Temple and Schur bounds for Cr₄ as a square

All 4 sites are Cr³⁺ (s = 3/2). H = Σ J Sᵢ·Sⱼ over 4 bonds (model values, cm⁻¹):
J = 10 on 3–4
J = 9 on 2–3
J = 8 on 1–2, 1–4
Bound E(S), the lowest energy of total spin S, and find the ground state's spin.

Bounds are rounded outwards (lower ones down, upper ones up), and the terms of Schur's sum are rounded up. Errors and differences come from the printed numbers.

With S(…) summing spins, H is H₀ = 8 S(1,3)·S(2,4) plus V = S₂·S₃ + 2 S₃·S₄. If S(1,3) and S(2,4) have spins a and b, H₀ has Kambe's levels ε = −4 a(a+1) − 4 b(b+1) + 4 S(S+1). Piece by piece,
  S₃·S(2,4) ≥ −(3/2)×(3 + 1) = −6
  S₃·S₄ ≥ −(3/2)×(3/2 + 1) = −3.75
Pairs in several pieces get their full J: 2×1 = 2 on 3–4. So V ≥ −6 − 3.75 = −9.75.

By Weyl, a sector's nth level is at least its nth ε − 9.75; ρ is this bound for n = 2. Its first Kambe state has ⟨H⟩ = η ≥ E, where each bond of V adds J × projection factors × the dot product of the groups it joins. V's squared elements w to other states follow from 6j symbols, and only nonzero ones are listed. Temple gives E ≥ η − Σw/(ρ − η) if η < ρ. The Schur complement gives E ≥ L if L < ρ and Σ w/(ε − 9.75 − L) ≤ η − L.

S = 0, 4 multiplets: (a, b) = (3, 3) at ε = −96, (2, 2) at −48, (1, 1) at −16, (0, 0) at 0.
  η = −96 + 1×(1/2)×(1/2)×(−12) + 2×(1/2)×(1/2)×(−12) = −105, and ρ = −57.75.
  To (2, 2) at −48: w = (1 − 2)²×63/80 = 0.7875
  Temple: E ≥ −105 − 0.7875/47.25 ≥ −105.0167.
  Schur: L = −105.0167 works, as 0.7875/47.2667 ≤ 0.01667 ≤ 0.0167.

S = 1, 9 multiplets: (a, b) = (3, 3) at ε = −88, (2, 3) at −64, (3, 2) at −64, (2, 2) at −40, …
  η = −88 + 1×(1/2)×(1/2)×(−11) + 2×(1/2)×(1/2)×(−11) = −96.25, and ρ = −73.75.
  To (2, 3) at −64: w = (1 + 2)²×1/4 = 2.25
  To (3, 2) at −64: w = (1 − 2)²×1/4 = 0.25
  To (2, 2) at −40: w = (1 − 2)²×7/10 = 0.7
  Temple: E ≥ −96.25 − 3.2/22.5 ≥ −96.3923.
  Schur: L = −96.3756 works, as 2.25/22.6256 + 0.25/22.6256 + 0.7/46.6256 ≤ 0.09945 + 0.01105 + 0.01502 = 0.12552 ≤ 0.1256.

Diagonalization certifies −105.0150036 ≤ E(0) ≤ −105.0150035. Errors from that upper end, relative to η − E ≈ −105 + 105.0150035 = 0.0150035, with Schur and Ritz keeping the lowest Kambe states exactly:
  Weyl: ≥ −105.75 (4899%)
  Temple: ≥ −105.0167 (11%)
  1 state: ≥ −105.0167 (11%), ≤ −105 (100%)
  2 states: ≥ −105.0150044 (<0.01%), ≤ −105.0149957 (0.052%)
Second-order perturbation theory, −105 − 0.7875/48 ≈ −105.0164, is too low by 9.3% of η − E.

For other spins Weyl gives E(2) ≥ −81.75 from (3, 3), E(3) ≥ −57.75 from (3, 3), E(4) ≥ −25.75 from (3, 3), and no less for the rest. So S = 0 is lowest, by between −96.3756 + 105.0150035 = 8.6394035 and −96.25 + 105.0150036 = 8.7650036 cm⁻¹.